Three different atoms in a one-dimensional trap

Atoms A, B and C of masses 1, 6 and 1 move on a continuous line, each in a harmonic trap with ħ = ω = 1. Pairs repel by gδ(x − x′), with g(AB) = 10, g(AC) = 1 and g(BC) = 2. E is the second level of odd parity of the internal motion, without the centre of mass's ½.

Bounds are rounded outwards (lower ones down, upper ones up). Gaps come from the printed numbers.

In mass-scaled coordinates this is a plane oscillator, where a pair of reduced mass μ makes a δ line of strength γ = g√μ: 10√(6/7) = 9.2582 for AB, 1√(1/2) = 0.70711 for AC and 2√(6/7) = 1.8516 for BC. Each ordering fills a wedge of angle φ, with cos²φ = (6/7) × (1/2)/1² = 3/7 (49.11°) for BAC, cos²φ = (6/7) × (6/7)/6² = 1/49 (81.79°) for ABC and cos²φ = (1/2) × (6/7)/1² = 3/7 (49.11°) for ACB. Free levels are 2, 2, 4, 4, 4, 4, 6, 6, …, and hard cores on all three pairs give 1 + 180°/49.11° in BAC, so 2 ≤ E ≤ 4.666.

In the free states with (1, 0) and (0, 1) quanta along and across AB, √π V = 9.2582 × [[1, 0], [0, 0]] + 0.70711 × [[3/7, 0.4949], [0.4949, 4/7]] + 1.8516 × [[1/49, −0.1414], [−0.1414, 48/49]] ≈ [[9.599, 0.088], [0.088, 2.218]], with eigenvalues 2.217 and 9.600, so first order estimates 2 + 9.600/√π = 7.416, beyond even the hard-core value.

Weinstein weakens each line by letting it act on only n Hermite modes. With G their free resolvent, each negative eigenvalue of 1/γ + G(ε) is a level lifted above ε. Take ε = 3.1 and the mode x exp(−x²/2), which leaves 1.6 for the motion across. On one line G = Γ(−0.55)/2Γ(−0.05) = 0.08673. Between lines whose directions differ by θ, √π G = Σⱼ C(2j, j) 4⁻ʲ cos²ʲ⁻¹θ (cos²θ − 2j sin²θ)/(2j + 2 − ε):
AB and AC, θ = 49.11°: √(3/7) × [−1/1.1 − (5/14)/0.9 − (117/392)/2.9 − (135/784)/4.9 − 0.0892/6.9 + …], so the whole series gives G = −0.54111
AB and BC, θ = 81.79°: √(1/49) × [−1/1.1 − (95/98)/0.9 − (573/19208)/2.9 − 0.000762/4.9 − 1.82×10⁻⁵/6.9 + …], so G = −0.16093
AC and BC, θ = 180° − 49.11°: −√(3/7) × [−1/1.1 − (5/14)/0.9 − (117/392)/2.9 − (135/784)/4.9 − 0.0892/6.9 + …], so G = 0.54111.
On AB, AC and BC, 1/γ + G = [[0.10801 + 0.08673, −0.54111, −0.16093], [−0.54111, 1.41421 + 0.08673, 0.54111], [−0.16093, 0.54111, 0.54006 + 0.08673]], with eigenvalues −0.0026, 0.387 and 1.94. Of two free levels under 3.1, one can stay, so E ≥ 3.1. At 3.15, [[0.238, −0.536, −0.163], [−0.536, 1.544, 0.536], [−0.163, 0.536, 0.670]] lifts zero of two, too few.

Rayleigh–Ritz with polynomials in each wedge's polar coordinates gives upper bounds. Gaps are relative to the shift from 2, about 1.14.
n | trial functions | lower | upper | gap | time
1 | 6 | 3.10 | 3.59 | 43% | 0.13 s
2 | 18 | 3.1413 | 3.1499 | 0.75% | 0.14 s
4 | 60 | 3.14381 | 3.14412 | 0.027% | 0.17 s
8 | 126 | 3.144067 | 3.144109 | 0.0037% | 0.26 s
16 | 270 | 3.1441017 | 3.1441081 | 0.00056% | 0.54 s
32 | 432 | 3.1441070 | 3.1441081 | 9.6×10⁻⁵% | 1.3 s
So 3.1441070 ≤ E ≤ 3.1441081. Eight modes give 2.800 without AB (whose trial ⟨V⟩ is 0.107), 2.942 without AC (whose trial ⟨V⟩ is 0.255) and 3.136 without BC (whose trial ⟨V⟩ is 0.009).

The same methods enclose the other low levels of this symmetry.
level | free | bounds (lower at n = 8) | all cores hard
lowest | 2 | [2.758681, 2.758692] | 1 + 180°/81.79° ≈ 3.201 in ABC
third | 4 | [4.356540, 4.356542] | 1 + 180°/49.11° ≈ 4.665 in ACB
fourth | 4 | [4.693344, 4.693380] | 3 + 180°/81.79° ≈ 5.201 in ABC
fifth | 4 | [5.032468, 5.032476] | 1 + 360°/81.79° ≈ 5.402 in ABC
sixth | 4 | [5.09225, 5.09240] | 3 + 180°/49.11° ≈ 6.665 in BAC

Scaling all couplings:
g(AB), g(AC), g(BC) | lower at n = 16 | upper
1, 0.1, 0.2 | 2.3963758 | 2.3963760
5, 0.5, 1 | 2.9148518 | 2.9148548
20, 2, 4 | 3.467639 | 3.467651
100, 10, 20 | 4.2942856 | 4.2942905